A ground-state mean from energy bounds: a compass model in a field on an infinite stub chain

Each site has a spin ½ with Pauli matrices X, Y, Z, and a string is a product of these. H is the sum of h over all shifts of the site numbers by multiples of 3. Its ground-state energy is e₀ for each copy of h. Enclose ⟨O⟩ in any ground state that those shifts leave unchanged, for
  (a) h = −3Y₁Y₂ − 3Z₁Z₃ − 3X₃X₄ − 2Y₁ − 2Y₂ − 2Y₃
    O = X₃X₄
  (b) h = −2X₁X₂ − 2Z₁Z₃ − 3Y₃Y₄ − X₁ − X₂ − 2X₃ − 2Z₁ − Z₂ − 2Z₃
    O = Z₁Z₃
  (c) h = −4Y₁Y₂ − 4X₁X₃ − 4Z₃Z₄ − 2X₁ − X₂ − X₃
    O = Y₁Y₂

Bounds are rounded outwards (lower ones down, upper ones up). Percentages come from the rounded numbers as printed.

(a) For an upper bound, start from the uniform mixture with Y₁ = Y₁Y₂ = Y₃ = 1, repeated every three sites. With c = cos θ and s = sin θ, U = exp(iθG/2) has U†PU = cP + i·sPG if P anticommutes with G. Apply U, with all its repeats, in turn for
  G = X₃Z₄, c₁ = 12/13, s₁ = 5/13
  G = X₁Z₃, c₂ = 12/13, s₂ = −5/13
Only products of the fixed strings have nonzero means in the starting state, so ⟨Y₁Y₂⟩ = ⟨Y₁⟩ = ⟨Y₃⟩ = c₁c₂ = 144/169, ⟨Z₁Z₃⟩ = −c₁s₂ = 60/169, ⟨X₃X₄⟩ = s₁c₂ = 60/169, ⟨Y₂⟩ = 1. This gives ⟨h⟩ = −3·(144/169) − 3·(60/169) − 3·(60/169) − 2·(144/169) − 2 − 2·(144/169) = −1706/169 ≤ −10.0946.

From here on, consider only states that H's shifts leave unchanged, so that a string and its shifts have the same mean. If K = h + λO has ⟨K⟩ ≥ L in every such state, then in a ground state λ⟨O⟩ is at least L minus the trial energy.

For λ = 3/2, K = −3Y₁Y₂ − 3Z₁Z₃ − (3/2)X₃X₄ − 2Y₁ − 2Y₂ − 2Y₃. On any set of mutually anticommuting strings P, Σ⟨P⟩² ≤ 1, because the operator Σ⟨P⟩P has the mean Σ⟨P⟩² and squares to that same number. These inequalities can be added with weights. The weighted sets
  2 × {Y₂}
  2 × {Z₁Z₃, X₃X₄, Y₃}
  3 × {X₃X₄, Y₄Y₅, Z₄Z₆}
  2 × {X₃X₄, Z₄Z₆, Y₄}
add up to 3⟨Y₁Y₂⟩² + 7⟨Z₁Z₃⟩² + 7⟨X₃X₄⟩² + 2⟨Y₁⟩² + 2⟨Y₂⟩² + 2⟨Y₃⟩² ≤ 9. By Cauchy–Schwarz, with each squared coupling divided by its coefficient in that sum,
  ⟨K⟩² ≤ 9·(9/3 + 9/7 + (9/4)/7 + 4/2 + 4/2 + 4/2) = 2673/28,
so ⟨O⟩ ≥ (−√(2673/28) + 10.0946)/(3/2) ≥ 0.216.

For λ = −3/2, K = −3Y₁Y₂ − 3Z₁Z₃ − (9/2)X₃X₄ − 2Y₁ − 2Y₂ − 2Y₃. The weighted sets
  3 × {Y₂}
  4 × {Z₁Z₃, X₃X₄, Y₃}
  6 × {X₃X₄, Y₄Y₅, Z₄Z₆}
  4 × {X₃X₄, Z₄Z₆, Y₄}
add up to 6⟨Y₁Y₂⟩² + 14⟨Z₁Z₃⟩² + 14⟨X₃X₄⟩² + 4⟨Y₁⟩² + 3⟨Y₂⟩² + 4⟨Y₃⟩² ≤ 17. By Cauchy–Schwarz,
  ⟨K⟩² ≤ 17·(9/6 + 9/14 + (81/4)/14 + 4/4 + 4/3 + 4/4) = 19771/168,
so ⟨O⟩ ≤ (√(19771/168) − 10.0946)/(3/2) ≤ 0.503.

Hence 0.216 ≤ ⟨O⟩ ≤ 0.503, which is 14% of [−1, 1]. Numerically (uncertified, on a ring of 12 sites) ⟨O⟩ ≈ 0.346.

(b) For an upper bound, take the state (unnormalized, with Z = 1 on ↑), repeated every three sites:
  7|↑↑↑⟩ + 4|↑↑↓⟩ + 2|↑↓↑⟩ + 2|↑↓↓⟩ + 2|↓↑↑⟩ + |↓↑↓⟩ − |↓↓↑⟩ on sites 3, 4 and 5, with ⟨X₃⟩ = 32/79, ⟨Z₃⟩ = 67/79, ⟨X₄⟩ = 40/79, ⟨Z₄⟩ = 61/79, ⟨X₅⟩ = 68/79, ⟨Z₅⟩ = 37/79, ⟨Y₃Y₄⟩ = 26/79, ⟨X₄X₅⟩ = 42/79
A term's mean is the product of its parts' means in the blocks. This gives ⟨h⟩ = −2·(42/79) − 2·(61/79)·(67/79) − 3·(26/79) − 40/79 − 68/79 − 2·(32/79) − 2·(61/79) − 37/79 − 2·(67/79) ≤ −9.2464.

For λ = 2, K = −2X₁X₂ − 3Y₃Y₄ − X₁ − X₂ − 2X₃ − 2Z₁ − Z₂ − 2Z₃. The weighted sets
  3 × {X₂, Z₂}
  7 × {Y₃Y₄, X₃, Z₃}
  3 × {Y₃Y₄, X₄, Z₄}
  6 × {Y₃Y₄, X₄X₅, Z₄}
add up to 6⟨X₁X₂⟩² + 16⟨Y₃Y₄⟩² + 3⟨X₁⟩² + 3⟨X₂⟩² + 7⟨X₃⟩² + 9⟨Z₁⟩² + 3⟨Z₂⟩² + 7⟨Z₃⟩² ≤ 19. By Cauchy–Schwarz,
  ⟨K⟩² ≤ 19·(4/6 + 9/16 + 1/3 + 1/3 + 4/7 + 4/9 + 1/3 + 4/7) = 73093/1008,
so ⟨O⟩ ≥ (−√(73093/1008) + 9.2464)/2 ≥ 0.365.

For λ = −4, K = −2X₁X₂ − 6Z₁Z₃ − 3Y₃Y₄ − X₁ − X₂ − 2X₃ − 2Z₁ − Z₂ − 2Z₃. The weighted sets
  2 × {X₂, Z₂}
  3 × {Z₁Z₃, Y₃Y₄, X₃}
  3 × {Y₃Y₄, X₃, Z₃}
  3 × {Y₃Y₄, X₄, Z₄}
  6 × {Y₃Y₄, X₄X₅, Z₄Z₆}
add up to 6⟨X₁X₂⟩² + 9⟨Z₁Z₃⟩² + 15⟨Y₃Y₄⟩² + 3⟨X₁⟩² + 2⟨X₂⟩² + 6⟨X₃⟩² + 3⟨Z₁⟩² + 2⟨Z₂⟩² + 3⟨Z₃⟩² ≤ 17. By Cauchy–Schwarz,
  ⟨K⟩² ≤ 17·(4/6 + 36/9 + 9/15 + 1/3 + 1/2 + 4/6 + 4/3 + 1/2 + 4/3) = 2533/15,
so ⟨O⟩ ≤ (√(2533/15) − 9.2464)/4 ≤ 0.938.

Hence 0.365 ≤ ⟨O⟩ ≤ 0.938, which is 29% of [−1, 1]. Numerically ⟨O⟩ ≈ 0.635.

(c) For an upper bound, take the state, repeated every three sites:
  4|↑↑↑⟩ + 7|↑↑↓⟩ + 5|↑↓↑⟩ + 3|↑↓↓⟩ + 3|↓↑↑⟩ + 5|↓↑↓⟩ + 7|↓↓↑⟩ + 4|↓↓↓⟩ on sites 3, 4 and 5, with ⟨X₃⟩ = 94/99, ⟨X₄⟩ = 82/99, ⟨X₅⟩ = 86/99, ⟨Z₃Z₄⟩ = 31/99, ⟨Y₄Y₅⟩ = 46/99
This gives ⟨h⟩ = −4·(46/99) − 4·(82/99)·(94/99) − 4·(31/99) − 2·(82/99) − 86/99 − 94/99 ≤ −9.7316.

For λ = 2, K = −2Y₁Y₂ − 4X₁X₃ − 4Z₃Z₄ − 2X₁ − X₂ − X₃. The weighted sets
  1 × {Y₁Y₂, X₂}
  1 × {Z₃Z₄, X₃}
  2 × {Z₃Z₄, Y₄Y₅, X₄}
  4 × {Z₃Z₄, Y₄Y₅, X₄X₆}
add up to 7⟨Y₁Y₂⟩² + 4⟨X₁X₃⟩² + 7⟨Z₃Z₄⟩² + 2⟨X₁⟩² + ⟨X₂⟩² + ⟨X₃⟩² ≤ 8. By Cauchy–Schwarz,
  ⟨K⟩² ≤ 8·(4/7 + 16/4 + 16/7 + 4/2 + 1 + 1) = 608/7,
so ⟨O⟩ ≥ (−√(608/7) + 9.7316)/2 ≥ 0.205.

For λ = −3, K = −7Y₁Y₂ − 4X₁X₃ − 4Z₃Z₄ − 2X₁ − X₂ − X₃. The weighted sets
  2 × {Y₁Y₂, X₂}
  2 × {Z₃Z₄, X₃}
  5 × {Z₃Z₄, Y₄Y₅, X₄}
  10 × {Z₃Z₄, Y₄Y₅, X₄X₆}
add up to 17⟨Y₁Y₂⟩² + 10⟨X₁X₃⟩² + 17⟨Z₃Z₄⟩² + 5⟨X₁⟩² + 2⟨X₂⟩² + 2⟨X₃⟩² ≤ 19. By Cauchy–Schwarz,
  ⟨K⟩² ≤ 19·(49/17 + 16/10 + 16/17 + 4/5 + 1/2 + 1/2) = 11666/85,
so ⟨O⟩ ≤ (√(11666/85) − 9.7316)/3 ≤ 0.662.

Hence 0.205 ≤ ⟨O⟩ ≤ 0.662, which is 23% of [−1, 1]. Numerically ⟨O⟩ ≈ 0.480.